Proving Temple's hypothesis for ¹A₁, ³B₂ and ¹B₂ in Li₂H⁵⁺ (isosceles triangle with apex angle 120°, R = 0.6 bohr)

Two electrons move in the continuum around fixed nuclei: Li(1) and Li(2) are each a distance R from H, at an angle of 120°, where R = 0.6. In atomic units Ĥ = h₁ + h₂ + 1/r₁₂, with h = −∇²/2 − 3/r_Li(1) − 1/r_H − 3/r_Li(2). Energies omit the nuclear repulsion, 2·3/0.6 + 9/1.039 ≈ 18.66. The point group is C2v, with Li(1) at (0, 0.52, −0.04), H at (0, 0, 0.26) and Li(2) at (0, −0.52, −0.04). In each of the sectors ¹A₁ (totally symmetric), ³B₂ (transforming like y) and ¹B₂, the levels are E₀ ≤ E₁ ≤ …, with each multiplet counted once. How much repulsion must a bound on E₁ keep for Temple's inequality to bound E₀?

Bounds are rounded outwards (lower ones and ρ down, upper ones up). Gaps and widths come from the printed numbers, and the gaps are rounded up.

For a normalized ψ of K symmetrized correlated Gaussians, λ = ⟨Ĥ⟩ is an upper bound and r = (Ĥ − λ)ψ is the residual. If λ < ρ ≤ E₁, then (Ĥ − E₀)(Ĥ − ρ) ≥ 0, which gives Temple's E₀ ≥ λ − ‖r‖²/(ρ − λ). Even with half its kinetic energy, h is certified to stay above −14.5. So with T the electrons' kinetic energy and any s > 0, Ĥ + c ≥ (T + s)/2 for c = 29 + s/2. Dividing the product by Ĥ + c discounts the residual's short wavelengths, and gives the weighted bound E₀ ≥ λ − μ(ρ + c)/(ρ − λ) for a certified μ ≥ 2⟨r|(T + s)⁻¹|r⟩. Both norms are rounded up far enough to cover the rounding of λ.

The states of h below −1.27 are counted by the eigenvalues above 1 of its Birman–Schwinger kernel. Expanding that in 1950 Sturmians, with a bound on the rest, shows that eigenvalue number 30 is at most 0.958, so there are only 29: 12×a₁ + 7×b₂ + 7×b₁ + 3×a₂. Gaussian orbitals |i⟩ approximate those, and 3×a₁ + 2×b₂ + a₂ + b₁ more, marked °, allow for correlation. Bounds on their residuals prove h ≥ Σ eᵢ|i⟩⟨i| − 1.27(1 − P), where P projects on all 36. These are the main ones used below, with their radius about the centre of charge, their mean inverse distance from each kind of centre (which shows where they sit) and their e:

orbital | √⟨r²⟩ | ⟨1/r_Li(1)⟩ | ⟨1/r_H⟩ | e
1a₁ | 0.612 | 2.06 | 2.05 | −9.968
1b₂ | 0.753 | 2.21 | 1.48 | −7.769
2a₁ | 1.03 | 1.11 | 1.42 | −4.702
3a₁ | 1.5 | 0.88 | 0.98 | −3.706
4a₁ | 1.3 | 1.10 | 0.99 | −3.295
2b₂ | 1.8 | 0.80 | 0.70 | −2.929
3b₂ | 1.6 | 0.80 | 0.78 | −2.806
5b₂ | 3.2 | 0.44 | 0.41 | −1.590
9b₂° | 1.7 | 1.80 | 1.18 | −0.202

Without repulsion a configuration has its bare energy, the sum of its e. A state with an electron outside P is only known to lie above −9.968 − 1.27 = −11.238, a ceiling on every bound from these orbitals. Bazley's projection restores part of the repulsion: by Cauchy–Schwarz, 1/r₁₂ is at least the operator that is (Q r₁₂ Q)⁻¹ on a set Q of configurations and 0 elsewhere, so that replacement lowers every level. A bound is set either by an eigenvalue of the matrix inside Q or by something left outside. Q starts from the lowest two configurations. Each later step adds the lowest one outside if that holds the bound down, and otherwise the one that gains most at that step. The first few give a certificate: with their bare energies D on a diagonal and a rounded matrix M ≥ Q r₁₂ Q, completing squares in D + M⁻¹ − x leaves as many negative ones as there are eigenvalues below x. That is done with the exact M⁻¹ and shown rounded, without terms under 0.0005, and rounding M and x can leave it a little below the table's row for the same configurations. The conclusions use each table's last row, and not these short certificates. Each table also shows how far below λ the two bounds on E₀ fall with that ρ, rounded up.

¹A₁ has 15·16/2 (a₁⊗a₁) + 9·10/2 (b₂⊗b₂) + 8·9/2 (b₁⊗b₁) + 4·5/2 (a₂⊗a₂) = 211 configurations. With K = 256 (83 s), λ = −18.3684097, ‖r‖² = 0.356, s = 5, c = 31.5 and μ = 2.95×10⁻⁶.

added to Q | its bare energy | ρ set by | ρ | ρ − λ | Temple gap | weighted gap
nothing |  | (1b₂)² | −15.538 | 2.8304097 | 0.126 | 0.0000167
(1a₁)² | −9.968 − 9.968 = −19.936 | (1b₂)² | −15.538 | 2.8304097 | 0.126 | 0.0000167
(1b₂)² | −7.769 − 7.769 = −15.538 | 1a₁ 2a₁ | −14.670 | 3.6984097 | 0.0963 | 0.0000135
1a₁ 2a₁ | −9.968 − 4.702 = −14.670 | Q's matrix | −14.387 | 3.9814097 | 0.0895 | 0.0000127
1b₂ 2b₂ | −7.769 − 2.929 = −10.698 | Q's matrix | −14.360 | 4.0084097 | 0.0889 | 0.0000127
1b₂ 9b₂° | −7.769 − 0.202 = −7.971 | Q's matrix | −14.337 | 4.0314097 | 0.0884 | 0.0000126
1a₁ 4a₁ | −9.968 − 3.295 = −13.263 | Q's matrix | −14.320 | 4.0484097 | 0.0880 | 0.0000126
all 211 |  | Q's matrix | −14.188 | 4.1804097 | 0.0852 | 0.0000123

Dropping the repulsion already gives ρ > λ. For the first three, with x = −14.389:

rows of M | rows of M⁻¹, to four decimals | diagonal of D + M⁻¹ − x
0.789  −0.224  0.021 | 1.3584  0.3193  −0.0112 | −4.1886
−0.224  0.951  −0.053 | 0.3193  1.1296  0.0515 | −0.0194
0.021  −0.053  1.033 | −0.0112  0.0515  0.9709 | 0.6899

The quadratic form is about −4.189(v₁ − 0.076v₂ + 0.003v₃)² + 0.690(v₃ + 0.073v₂)² + 0.0012v₂². Outside Q nothing is below 1a₁ 3a₁ at −13.674, so E₁ ≥ −14.389, against the table's −14.387.

³B₂ has 15·9 (a₁⊗b₂) + 8·4 (b₁⊗a₂) = 167 configurations. With K = 256 (84 s), λ = −16.72728909, ‖r‖² = 0.358, s = 5, c = 31.5 and μ = 1.69×10⁻⁶.

added to Q | its bare energy | ρ set by | ρ | ρ − λ | Temple gap | weighted gap
nothing |  | 1a₁ 2b₂ | −12.897 | 3.83028909 | 0.0935 | 0.00000821
1a₁ 1b₂ | −9.968 − 7.769 = −17.737 | 1a₁ 2b₂ | −12.897 | 3.83028909 | 0.0935 | 0.00000821
1a₁ 2b₂ | −9.968 − 2.929 = −12.897 | 1a₁ 3b₂ | −12.774 | 3.95328909 | 0.0906 | 0.00000801
1a₁ 3b₂ | −9.968 − 2.806 = −12.774 | 1b₂ 2a₁ | −12.471 | 4.25628909 | 0.0842 | 0.00000756
1b₂ 2a₁ | −7.769 − 4.702 = −12.471 | Q's matrix | −12.340 | 4.38728909 | 0.0816 | 0.00000739
1a₁ 9b₂° | −9.968 − 0.202 = −10.170 | Q's matrix | −12.328 | 4.39928909 | 0.0814 | 0.00000737
1a₁ 5b₂ | −9.968 − 1.590 = −11.558 | Q's matrix | −12.309 | 4.41828909 | 0.0811 | 0.00000735
all 167 |  | Q's matrix | −12.283 | 4.44428909 | 0.0806 | 0.00000731

Dropping the repulsion already gives ρ > λ. For the first three, with x = −12.341:

rows of M | rows of M⁻¹, to four decimals | diagonal of D + M⁻¹ − x
1.107  −0.137  0.034 | 0.9123  0.0684  −0.0163 | −4.4837
−0.137  1.810  −0.075 | 0.0684  0.5587  0.0249 | 0.0027
0.034  −0.075  1.591 | −0.0163  0.0249  0.6301 | 0.1971

The quadratic form is about −4.484(v₁ − 0.015v₂ + 0.004v₃)² + 0.197(v₃ + 0.125v₂)² + 0.0007v₂². Outside Q nothing is below 1b₂ 2a₁ at −12.471, so E₁ ≥ −12.471.

¹B₂ has 15·9 (a₁⊗b₂) + 8·4 (b₁⊗a₂) = 167 configurations. With K = 256 (82 s), λ = −15.8095109, ‖r‖² = 0.378, s = 5, c = 31.5 and μ = 3.57×10⁻⁶.

added to Q | its bare energy | ρ set by | ρ | ρ − λ | Temple gap | weighted gap
nothing |  | 1a₁ 2b₂ | −12.897 | 2.9125109 | 0.130 | 0.0000229
1a₁ 1b₂ | −9.968 − 7.769 = −17.737 | 1a₁ 2b₂ | −12.897 | 2.9125109 | 0.130 | 0.0000229
1a₁ 2b₂ | −9.968 − 2.929 = −12.897 | 1a₁ 3b₂ | −12.774 | 3.0355109 | 0.125 | 0.0000221
1a₁ 3b₂ | −9.968 − 2.806 = −12.774 | 1b₂ 2a₁ | −12.471 | 3.3385109 | 0.114 | 0.0000204
1b₂ 2a₁ | −7.769 − 4.702 = −12.471 | Q's matrix | −12.326 | 3.4835109 | 0.109 | 0.0000197
1a₁ 9b₂° | −9.968 − 0.202 = −10.170 | Q's matrix | −12.308 | 3.5015109 | 0.108 | 0.0000196
1a₁ 5b₂ | −9.968 − 1.590 = −11.558 | Q's matrix | −12.286 | 3.5235109 | 0.108 | 0.0000195
all 167 |  | Q's matrix | −12.244 | 3.5655109 | 0.107 | 0.0000193

Dropping the repulsion already gives ρ > λ. For the first three, with x = −12.326:

rows of M | rows of M⁻¹, to four decimals | diagonal of D + M⁻¹ − x
0.658  −0.163  0.046 | 1.5570  0.1394  −0.0387 | −3.8540
−0.163  1.800  −0.075 | 0.1394  0.5691  0.0230 | −0.0019
0.046  −0.075  1.579 | −0.0387  0.0230  0.6355 | 0.1875

The quadratic form is about −3.854(v₁ − 0.036v₂ + 0.010v₃)² + 0.188(v₃ + 0.115v₂)² + 0.0007v₂². Outside Q nothing is below 1b₂ 2a₁ at −12.471, so E₁ ≥ −12.471.

Below, E₀ is enclosed by λ and the smallest gap. Separate Ritz calculations bound E₁ from above. The width of E₀'s enclosure is given relative to the ionization energy (the ion's ground energy, from a separate trial function, less this level's upper bound: −9.964 + 18.368 = 8.404 for ¹A₁, −9.964 + 16.727 = 6.763 for ³B₂, −9.964 + 15.809 = 5.845 for ¹B₂).

sector | leading configurations of E₀ → E₁ (uncertified) | E₀ | width | E₁ | E₁ − E₀
¹A₁ | (1a₁)² (98%) → (1b₂)² (93%) | [−18.3684220, −18.3684097] | 0.00015% | [−14.188, −14.076] | [4.180, 4.293]
³B₂ | 1a₁ 1b₂ (over 99%) → 1a₁ 2b₂ (96%) | [−16.72729640, −16.72728909] | 0.00011% | [−12.283, −12.264] | [4.444, 4.464]
¹B₂ | 1a₁ 1b₂ (98%) → 1a₁ 2b₂ (94%) | [−15.8095302, −15.8095109] | 0.00033% | [−12.244, −12.206] | [3.565, 3.604]

The second Ritz value of ψ's Gaussians, −14.073 in ¹A₁, −12.223 in ³B₂ and −12.149 in ¹B₂, is above E₁ and would be a false ρ. The lowest triplet is ³B₂, as the same methods give ³A₁ ≥ −13.735, ³B₁ ≥ −13.580 and ³A₂ ≥ −12.076.